Which solvable potential comes closest to a linear potential with a Yukawa centre?

In the continuum in three dimensions, H = −∇² + V(r) (ħ = 1, mass ½), with V(r) = r − 4e^(−0.5r)/r. With n radial nodes, bound the levels (n = 0, ℓ = 3), (n = 1, ℓ = 2), (n = 0, ℓ = 6) and (n = 2, ℓ = 3) by pointwise comparison with solvable potentials. Errors, in brackets, are relative to the kinetic energy.

Bounds are rounded outwards (lower ones down, upper ones up). Errors and the gap come from the printed numbers.

Let U be V plus the centrifugal term. If U − W ≥ c everywhere, min–max puts each level above c plus W's level, and U − W ≤ c puts it below. Each c is proved in interval arithmetic, for rounded parameters. Only some of the forms tried are listed. On each side the last is the best, leaving aside any that barely improves on a simpler one. Errors are measured from the middle of the node count's interval.

For n = 0, ℓ = 3, U = r − 4e^(−0.5r)/r + 12/r², and a validated node count gives 4.7306 < E < 4.7307, with a kinetic energy near 1.97.
- The Coulomb form, W = s(s − 1)/r² − b/r, has the level −b²/(2n + 2s)². With s = 4 and b = 10.9: W = 12/r² − 10.9/r and U − W ≥ 6.334, tightest at r ≈ 2.9. Adding −(10.9/8)² ≈ −1.856 gives E ≥ 4.47 (13%).
- The Pöschl–Teller form, W = α²s(s − 1)/sinh²(αr) − α²b(b + 1) sech²(αr), has the level −α²(b − s − 2n)² if b > s + 2n. With α = 0.19, s = 3.41 and b = 13.2: W = 0.29667341/sinh²(0.19r) − 6.766584 sech²(0.19r) and U − W ≥ 8.1746, tightest at r ≈ 3.9. Adding −(0.19·9.79)² ≈ −3.4600 gives E ≥ 4.714 (0.85%).
- From below, the search found no gain from moving s away from 4 in the Coulomb form.
- The oscillator form, W = s(s − 1)/r² + b²r², has the level b(4n + 2s + 1). With s = 4 and b = 0.433: W = 12/r² + 0.187489r² and U − W ≤ 1.028, tightest at r ≈ 3.2. Adding 0.433·9 ≈ 3.897 gives E ≤ 4.93 (10%).
- The trigonometric Rosen–Morse form, W = s(s − 1)α²/sin²(αr) − bα cot(αr), has the level −b²/(2n + 2s)² + α²(n + s)² inside a wall at π/α. With α = 0.32, s = 4.6 and b = 9.75: W = 1.695744/sin²(0.32r) − 3.12 cot(0.32r) and U − W ≤ 3.7013, tightest at r ≈ 2.1 and 3.9. Adding 1.472² − (9.75/9.2)² ≈ 1.0436 gives E ≤ 4.745 (0.73%).
- From above, the search found no gain from moving s away from 4 in the oscillator form.
The gap is 1.6%. This is how far the two best curves lie from U:
r | 1.6 | 2.3 | 3.1 | 4 | 5
probability inside r | 2% | 16% | 52% | 85% | 98%
Pöschl–Teller, below | 0.0543 | 0.0076 | 0.0092 | 0.0005 | 0.0577
trigonometric Rosen–Morse, above | 0.0503 | 0.0016 | 0.0075 | 0.0005 | 0.0753

For n = 1, ℓ = 2, U = r − 4e^(−0.5r)/r + 6/r², and a validated node count gives 5.2134 < E < 5.2135, with a kinetic energy near 2.20.
- Coulomb, with s = 3 and b = 10.9: W = 6/r² − 10.9/r and U − W ≥ 6.334, tightest at r ≈ 2.9. Adding −(10.9/8)² ≈ −1.856 gives E ≥ 4.47 (34%).
- Pöschl–Teller, with α = 0.21, s = 2.39 and b = 12: W = 0.14650461/sinh²(0.21r) − 6.8796 sech²(0.21r) and U − W ≥ 7.713, tightest at r ≈ 1.4 and 4.3. Adding −(0.21·7.61)² ≈ −2.5539 gives E ≥ 5.159 (2.5%).
- Oscillator, with s = 3 and b = 0.385: W = 6/r² + 0.148225r² and U − W ≤ 1.503, tightest at r ≈ 3.8. Adding 0.385·11 ≈ 4.235 gives E ≤ 5.74 (24%).
- Trigonometric Rosen–Morse, with α = 0.34, s = 3.5 and b = 8.46: W = 1.0115/sin²(0.34r) − 2.8764 cot(0.34r) and U − W ≤ 3.8076, tightest at r ≈ 1.5 and 4.4. Adding 1.53² − (8.46/9)² ≈ 1.4573 gives E ≤ 5.265 (2.3%).

For n = 0, ℓ = 6, U = r − 4e^(−0.5r)/r + 42/r², and a validated node count gives 7.05393 < E < 7.05394, with a kinetic energy near 2.49.
- Coulomb, with s = 7 and b = 21.8: W = 42/r² − 21.8/r and U − W ≥ 9.25, tightest at r ≈ 4.5. Adding −(21.8/14)² ≈ −2.425 gives E ≥ 6.82 (9.4%).
- Pöschl–Teller, with α = 0.12, s = 6.41 and b = 26: W = 0.49936464/sinh²(0.12r) − 10.1088 sech²(0.12r) and U − W ≥ 12.57517, tightest at r ≈ 5.2. Adding −(0.12·19.59)² ≈ −5.52626 gives E ≥ 7.0489 (0.20%).
- Oscillator, with s = 7 and b = 0.332: W = 42/r² + 0.110224r² and U − W ≤ 2.185, tightest at r ≈ 4.8. Adding 0.332·15 ≈ 4.980 gives E ≤ 7.17 (4.7%).
- Trigonometric Rosen–Morse, with α = 0.22, s = 8.35 and b = 19.8: W = 2.970429/sin²(0.22r) − 4.356 cot(0.22r) and U − W ≤ 5.09264, tightest at r ≈ 3.5 and 5.4. Adding 1.837² − (19.8/16.7)² ≈ 1.96885 gives E ≤ 7.0615 (0.30%).

For n = 2, ℓ = 3, U = r − 4e^(−0.5r)/r + 12/r², and a validated node count gives 7.2689 < E < 7.2690, with a kinetic energy near 2.69.
- Coulomb, with s = 4 and b = 17.9: W = 12/r² − 17.9/r and U − W ≥ 8.339, tightest at r ≈ 4.0. Adding −(17.9/12)² ≈ −2.225 gives E ≥ 6.11 (43%).
- Pöschl–Teller, with α = 0.14, s = 3.38 and b = 21.7: W = 0.15767024/sinh²(0.14r) − 9.654764 sech²(0.14r) and U − W ≥ 11.2352, tightest at r ≈ 1.8 and 6.0. Adding −(0.14·14.32)² ≈ −4.01922 gives E ≥ 7.215 (2.0%).
- Oscillator, with s = 4 and b = 0.319: W = 12/r² + 0.101761r² and U − W ≤ 2.393, tightest at r ≈ 5.1. Adding 0.319·17 ≈ 5.423 gives E ≤ 7.82 (20%).
- Trigonometric Rosen–Morse, with α = 0.25, s = 5.13 and b = 14.7: W = 1.32418125/sin²(0.25r) − 3.675 cot(0.25r) and U − W ≤ 5.2355, tightest at r ≈ 2.0 and 6.3. Adding 1.7825² − (14.7/14.26)² ≈ 2.1146 gives E ≤ 7.351 (3.1%).

By these comparisons, the step from (n = 0, ℓ = 3) up to (n = 1, ℓ = 2) is between 0.41 and 0.56, which proves their order.